The transverse-field Ising model on a 6-site fragment of the face-centred cubic lattice, at Γ = 4

With Pauli matrices on 6 sites, H = C − Γ Σ Xᵢ and C = Σ J ZᵢZⱼ over 8 bonds:
J = 1 on 1–2, 1–3, 2–4, 2–5, 3–5, 3–6, 4–5, 5–6
Bound the lowest energy E₀.

Bounds are rounded outwards (lower ones down, upper ones up), and the values g(b) are rounded down before they are summed. Errors come from the printed bounds.

C is least, −4, in 10 configurations, such as {2,3} down, which frustrates 4–5, 5–6. So −4 − 6×4 = −28 ≤ E₀ ≤ −24, the energy with every X = 1. Give each site half of its bonds' energy, of size at most ½Σ|J|. Xᵢ anticommutes with that, so E₀ ≥ −3×√(4² + 1²) − 2×√(4² + 1.5²) − √(4² + 2²) ≥ −25.386.

No off-diagonal element is positive, so E₀ ≥ min Hψ/ψ over configurations, for any ψ > 0 (Barta). Take ψ = r^(C/2) with r = 0.891. If flipping site i raises C by 2bᵢ, then Hψ/ψ = Σ g(bᵢ) with g(b) = −b/2 − 4×0.891ᵇ, which is at least −4.521 at b = 4, −4.33 at 3, −4.176 at 2, −4.064 at 1, −4 at 0, −3.99 at −1, −4.039 at −2, −4.155 at −3, −4.347 at −4. The worst configuration at each value of C:
C | configurations | down spins of the worst | Hψ/ψ
−4 | 10 | {2,3} | 2g(3) + g(2) + 3g(0) ≥ −24.836
−2 | 16 | {3,4} | g(3) + g(2) + 3g(0) + g(−1) ≥ −24.496
0 | 14 | {5} | g(4) + 2g(0) + 2g(−1) + g(−2) ≥ −24.54
2 | 16 | {2} | g(3) + 2g(0) + 2g(−2) + g(−3) ≥ −24.563
4 | 6 | {1} | g(2) + 2g(−1) + 2g(−2) + g(−4) ≥ −24.581
8 | 2 | {} | 3g(−2) + 2g(−3) + g(−4) ≥ −24.774
So Barta's bound is E₀ ≥ −24.836.

The eigenvector certifies −24.46103 ≤ E₀ ≤ −24.46102. It has mean X ≈ 0.98, and weight ≈ 0.25 on the 10 minima of C. Optimized Barta and Rayleigh bounds, with sizes counted after symmetry, and errors from that upper end relative to the 0.46102 that it gains below −24:
  log ψ ∝ C (1 parameter): −24.822 (78%) and −24.4586 (0.52%)
  a weight per bond (4 parameters): −24.707 (53%) and −24.4591 (0.42%)
  + ZᵢZⱼ at distance 2 (9 parameters): −24.475 (3.0%) and −24.46101 (<0.01%)
  + any function of each bᵢ (12 parameters): −24.4631 (0.45%) and −24.46101 (<0.01%)
Minimizing ⟨H⟩ subject only to ⟨O†O⟩ ≥ 0 needs no enumeration. It gives −24.4669 (1.3%; 31 moments) with O spanned by 1 and single Paulis, −24.4669 (1.3%; 54 moments) with bond ZZ too and −24.46103 (<0.01%; 237 moments) with all bond strings.

The two simple lower bounds at other fields, each retuned, with wC shared out among the sites and the rest bounded by C's minimum:
Γ | w | anticommutation ≥ | r | Barta ≥ | E₀ ≤
0.25 | 0.1 | −5.32 | 0.48 | −4.87 | −4.61
1 | 0.4 | −9.25 | 0.7 | −8.18 | −7.53
3 | 1 | −19.81 | 0.861 | −19.06 | −18.60
10 | 1 | −60.58 | 0.9525 | −60.36 | −60.19